Cutting a C₁₃H₁₃ cation with one hexagon into fragments: lower bounds in the Hubbard model

The neutral parent is C₁₃H₁₃, with the SMILES [CH2]C(C=C)=Cc1cccc(C=C)c1. Its 13 carbons, numbered in that order, have one π orbital each, and the 13 bonds are 1–2–3–4, 5–6–…–12, 2–5, 6–13 and 10–13. The Hamiltonian is H = −t Σ hᵢⱼ + U Σ nᵢ↑nᵢ↓, where hᵢⱼ = Σσ (c†ᵢσ cⱼσ + h.c.) hops along a bond. Here t = 1 and U = 12, so energies are in units of t.

We bound E₀, the lowest energy of this finite lattice model with 12 π electrons, using interacting pieces of at most six atoms.

Bounds are rounded outwards (lower ones down, upper ones up, after a tiny safety margin that can shift even round values). Gaps and percentages come from the printed numbers.

From above, the best determinant found, with Sᶻ = 1, gives −3.399 and a matrix-product state of bond dimension 200 gives E₀ ≤ −4.788, with a hopping energy of −7.22. For a lower bound, put xᵢ = nᵢ − 1 and qᵢ = xᵢ²/2. Since Σxᵢ = −1, the on-site terms equal 12Σqᵢ − 6, and any multiple μ(Σxᵢ + 1) can be subtracted. If H is cut into pieces, E₀ is at least the sum of their lowest eigenvalues, each taken over all electron numbers N and spins S (Anderson's bound).

Start with the bonds. Each term is shared equally among those of the 13 pieces that contain it. Here μ = −5.4, which leaves a constant of −0.6. Like pieces share a row.

piece | how many | N, S | energy ≥
−h₁₂ + 12q₁ + 4q₂ + 5.4x₁ + 1.8x₂ | 1 | 1, 1/2 | −0.620
−h₂₃ + 4q₂ + 6q₃ + 1.8x₂ + 2.7x₃ | 8 | 1, 1/2 | −0.752
−h₃₄ + 6q₃ + 12q₄ + 2.7x₃ + 5.4x₄ | 2 | 1, 1/2 | −0.562
−h₇₈ + 6(q₇ + q₈) + 2.7(x₇ + x₈) | 2 | 1, 1/2 | −0.701

So E₀ ≥ −0.6 − 0.620 − 8×0.752 − 2×0.562 − 2×0.701 = −9.762. The pieces' ground states disagree: ⟨q₃⟩ is 0.238 in {2, 3} but 0.287 in {3, 4} (the trial state has 0.030). Moving a little of a term to the piece where it contributes the higher energy raises the sum.

The next table tunes the shares, then adds a free-electron piece that spans the whole graph (its minimum is −Σ|one-electron levels|), and then lets overlapping pieces trade terms Sᵢ·Sⱼ, xᵢxⱼ and longer hops that cancel in the sum. Each entry has its own tuned μ. A piece that lies inside a larger one is dropped. A linking piece is a bond that those rings miss, with its neighbours if that makes at most six.

pieces | how many | atoms in each | equal | tuned | free piece | trades | gap/hopping energy | seconds
bonds | 13 | 2 | −9.206 | −9.148 | −9.087 | −9.087 | 60% | 2.3
stars (an atom and its neighbours) | 10 | 3–4 | −6.424 | −5.630 | −5.630 | −5.618 | 11% | 5.2
connected triples | 16 | 3 | −6.937 | −6.307 | −6.307 | −6.289 | 21% | 5.2
hexagons with linking pieces | 5 | 5–6 | −5.680 | −5.137 | −5.137 | −5.086 | 4.1% | 14
connected sets of four | 21 | 4 | −6.483 | −5.550 | −5.550 | −5.463 | 9.3% | 27
bonds with all their neighbours | 10 | 4–5 | −6.090 | −5.278 | −5.278 | −5.239 | 6.2% | 14

For the hexagons with linking pieces, the three steps remove 61%, 0% and 6% of the equal shares' gap.

Here is a whole certificate on the hexagons with linking pieces, with the shares from the column “tuned” rounded. Here μ = −4.33, which leaves a constant of −1.67. A piece's slack is its mean in the trial state less its bound.

piece | copies | N, S | energy ≥ | slack
−0.85h₁₂ − 0.94h₂₃ − 0.57h₂₅ − h₃₄ + 10.11q₁ + 9.22q₂ + 11.72q₃ + 12q₄ + 3.4q₅ + 3.64x₁ + 3.37x₂ + 4.24x₃ + 4.33x₄ + 1.28x₅ | 1 | 5, 1/2 | −0.843 | 0.039
−0.15h₁₂ − 0.06h₂₃ − 0.16h₂₅ − 0.09h₅₆ + 1.89q₁ + 1.6q₂ + 0.28q₃ + 1.42q₅ + 0.49q₆ + 0.69x₁ + 0.58x₂ + 0.09x₃ + 0.52x₅ + 0.2x₆ | 1 | 4, 1 | −0.127 | 0.018
−0.27h₂₅ − 0.91h₅₆ − 0.42h₆₇ − 0.58h₆,₁₃ + 1.18q₂ + 7.18q₅ + 7.96q₆ + 2.11q₇ + 3.18q₁₃ + 0.38x₂ + 2.53x₅ + 2.88x₆ + 0.74x₇ + 1.12x₁₃ | 1 | 4, 1 | −0.653 | 0.133
−0.58h₆₇ − 0.42h₆,₁₃ − (h₇₈ + h₈₉) − 0.62h₉,₁₀ − 0.45h₁₀,₁₃ + 3.55q₆ + 9.89q₇ + 12q₈ + 9.74q₉ + 4.44q₁₀ + 5.22q₁₃ + 1.25x₆ + 3.59x₇ + 4.33x₈ + 3.56x₉ + 1.62x₁₀ + 1.88x₁₃ | 1 | 5, 1/2 | −1.073 | 0.085
−0.38h₉,₁₀ − (h₁₀,₁₁ + h₁₁,₁₂) − 0.55h₁₀,₁₃ + 2.26q₉ + 7.56q₁₀ + 12(q₁₁ + q₁₂) + 3.6q₁₃ + 0.77x₉ + 2.71x₁₀ + 4.33(x₁₁ + x₁₂) + 1.33x₁₃ | 1 | 5, 1/2 | −0.779 | 0.082

So E₀ ≥ −1.67 − 0.843 − 0.127 − 0.653 − 1.073 − 0.779 = −5.145. The slacks add up to 0.357, which is this certificate's gap, and 37% of that lies in the piece on {2, 5, 6, 7, 13}. The best entry in the table of all the cuts gives −5.086 ≤ E₀ ≤ −4.788.